Ground-state phase diagram of the hard-core lattice gas on the stacked triangular lattice

The infinite stacked triangular lattice consists of the integer points (x, y, z), with metric R² = x² + xy + y² + 2z². Each site has an occupation n = 0 or 1, and H = Σ V nᵢnⱼ − Σ μ nᵢ, counting each pair once, with couplings labelled by symmetry class. No two particles may form a pair of class 1, 2, 3 or 3′.

class | R² | example | pairs per site
1 | 1 | (0,0,0) to (1,0,0) | 3
2 | 2 | (0,0,0) to (0,0,1) | 1
3 | 3 | (0,0,0) to (1,0,1), Δz = ±1 | 6
3′ | 3 | (0,0,0) to (1,1,0), Δz = 0 | 3
5 | 5 | (0,0,0) to (1,1,1) | 6
6 | 6 | (0,0,0) to (2,0,1) | 6

Bound the ground-state energy per site, E₀, for all real V₅, V₆ and μ.

With spatial averages θ = ⟨n⟩ and P = ⟨nᵢnⱼ⟩, the energy per site is E = −μθ + 6V₅P₅ + 6V₆P₆. An inequality that holds in every state of a small cluster can be averaged over all the cluster's symmetry images. That makes it a linear constraint on these moments in any configuration, periodic or not. Below, a, b, c, … are the values on a cluster's sites, in order, and brackets give the classes of their pairs.

On the tetrahedron a (1,−1,0), b (0,0,0), c (0,1,0), d (2,0,1) [ab, ac, bc excluded; ad, cd in class 5; bd in 6], the integer N = a+b+c−d has ⟨N⟩ = 2θ and ⟨N²⟩ = 4θ − 4P₅ − 2P₆, so N(N−1) ≥ 0 gives L₁ = θ − 2P₅ − P₆ ≥ 0.
On the 12-site cluster a (0,0,0), b (1,0,0), c (2,0,0), d (−1,1,0), e (0,1,0), f (0,2,0), g (0,0,1), k (1,0,1), l (2,0,1), m (−1,1,1), o (0,1,1), p (0,2,1), add these lines, whose means follow the arrows:
  c + f + l + p → 4θ
  −(bp + co + dp + el + fk + fm) → −6P₅
  −(al + ap + cg + cp + fg + fl) → −6P₆
Over 49 allowed states the least sum is 0, so L₂ = 2θ − 3P₅ − 3P₆ ≥ 0.
On a (1,−1,0), b (2,−1,0), c (0,0,0), d (1,0,0), e (2,0,0), f (0,1,0), g (1,1,0), k (1,−1,1), l (0,0,1), m (1,0,1), o (2,0,1), p (0,1,1), add:
  o − (a + b + c + d + f + g + k + m + p) → −8θ
  ap + fk − (ao + fo) → 0, in class 5
  bp + gk − (co + el) → 0, in class 6
  ag + bf − 2lo → 0, in a further class 4, with R² = 4
Over 29 allowed states the least sum is −1, so L₃ = 1 − 8θ ≥ 0.
On a (0,0,0), b (1,0,0), c (2,0,0), d (0,1,0), e (1,1,0), f (2,1,0), g (0,2,0), k (0,0,1), l (1,0,1), m (2,0,1), o (0,1,1), p (1,1,1), r (2,1,1), s (0,2,1), add:
  2(f + r) − (a + b + c + d + e + k + l + m + o + p) → −6θ
  ap + co + dm + ek − 2(br + fl) − 3(fs + gr) → −6P₅
  am + as + ck + gk − 2(dr + fo) → 0, in class 6
  ac + ag + km + ks − 2(df + or) → 0, in class 4
Over 57 allowed states the least sum is −1, so L₄ = 1 − 6θ − 6P₅ ≥ 0.

These, with the obvious P₅ ≥ 0 and P₆ ≥ 0, enclose a polytope with 6 vertices. As E is linear, its least value at a vertex bounds E₀ from below.

vertex | k with Lₖ = 0 | θ | P₅ | P₆ | E
I | 1, 2 | 0 | 0 | 0 | 0
II | 1, 2, 3, 4 | 1/8 | 1/24 | 1/24 | (2V₅ + 2V₆ − μ)/8
III | 3, 4 | 1/8 | 1/24 | 0 | (2V₅ − μ)/8
IV | 2, 3 | 1/8 | 0 | 1/12 | (4V₆ − μ)/8
V | 3 | 1/8 | 0 | 0 | −μ/8
VI | 1, 4 | 1/9 | 1/18 | 0 | (3V₅ − μ)/9

Periodic structures realize these:
I: the empty lattice.
II: particles only where 3x + y + 4z ≡ 0 mod 8 (8-site cell, space group Fmmm).
III: particles only at (0,0,0), with periods (2,−2,0), (1,1,1), (1,1,−1) (8-site cell, space group Cmmm).
IV: particles only at (0,0,0), with periods (2,0,0), (0,2,1), (0,2,−1) (8-site cell, space group Immm).
V: particles only at (0,0,0), with periods (2,0,0), (0,2,0), (0,0,2) (8-site cell, space group P6/mmm).
VI: particles only at (0,0,0), with periods (2,−1,−1), (1,1,1), (1,−2,1) (9-site cell, space group R-3m).

As all 6 are realized, the bound is always exact. A realized vertex is a ground state wherever no adjacent vertex (in brackets) is lower:
I: 2V₅ + 2V₆ ≥ μ (II), 4V₆ ≥ μ (IV), μ ≤ 0 (V), 3V₅ ≥ μ (VI).
II: μ ≥ 2V₅ + 2V₆ (I), V₆ ≤ 0 (III), V₆ ≥ V₅ (IV), 6V₅ + μ ≥ 18V₆ (VI).
III: V₆ ≥ 0 (II), V₅ ≤ 0 (V), 6V₅ + μ ≥ 0 (VI).
IV: μ ≥ 4V₆ (I), V₅ ≥ V₆ (II), V₆ ≤ 0 (V).
V: μ ≥ 0 (I), V₅ ≥ 0 (III), V₆ ≥ 0 (IV).
VI: μ ≥ 3V₅ (I), 18V₆ ≥ 6V₅ + μ (II), 6V₅ + μ ≤ 0 (III).

The last table starts from the box in which each moment has its own range, and admits the Lₖ by cluster size. It counts the region's vertices and those that a structure realizes. The searches whose results were kept took 0.4 s, with candidate clusters and inequalities already listed.

inequalities | vertices | realized | relative volume
none | 8 | 1 | 8030
up to 4 sites | 4 | 1 | 669
up to 12 sites | 5 | 4 | 1.02
up to 14 sites | 6 | 6 | 1.00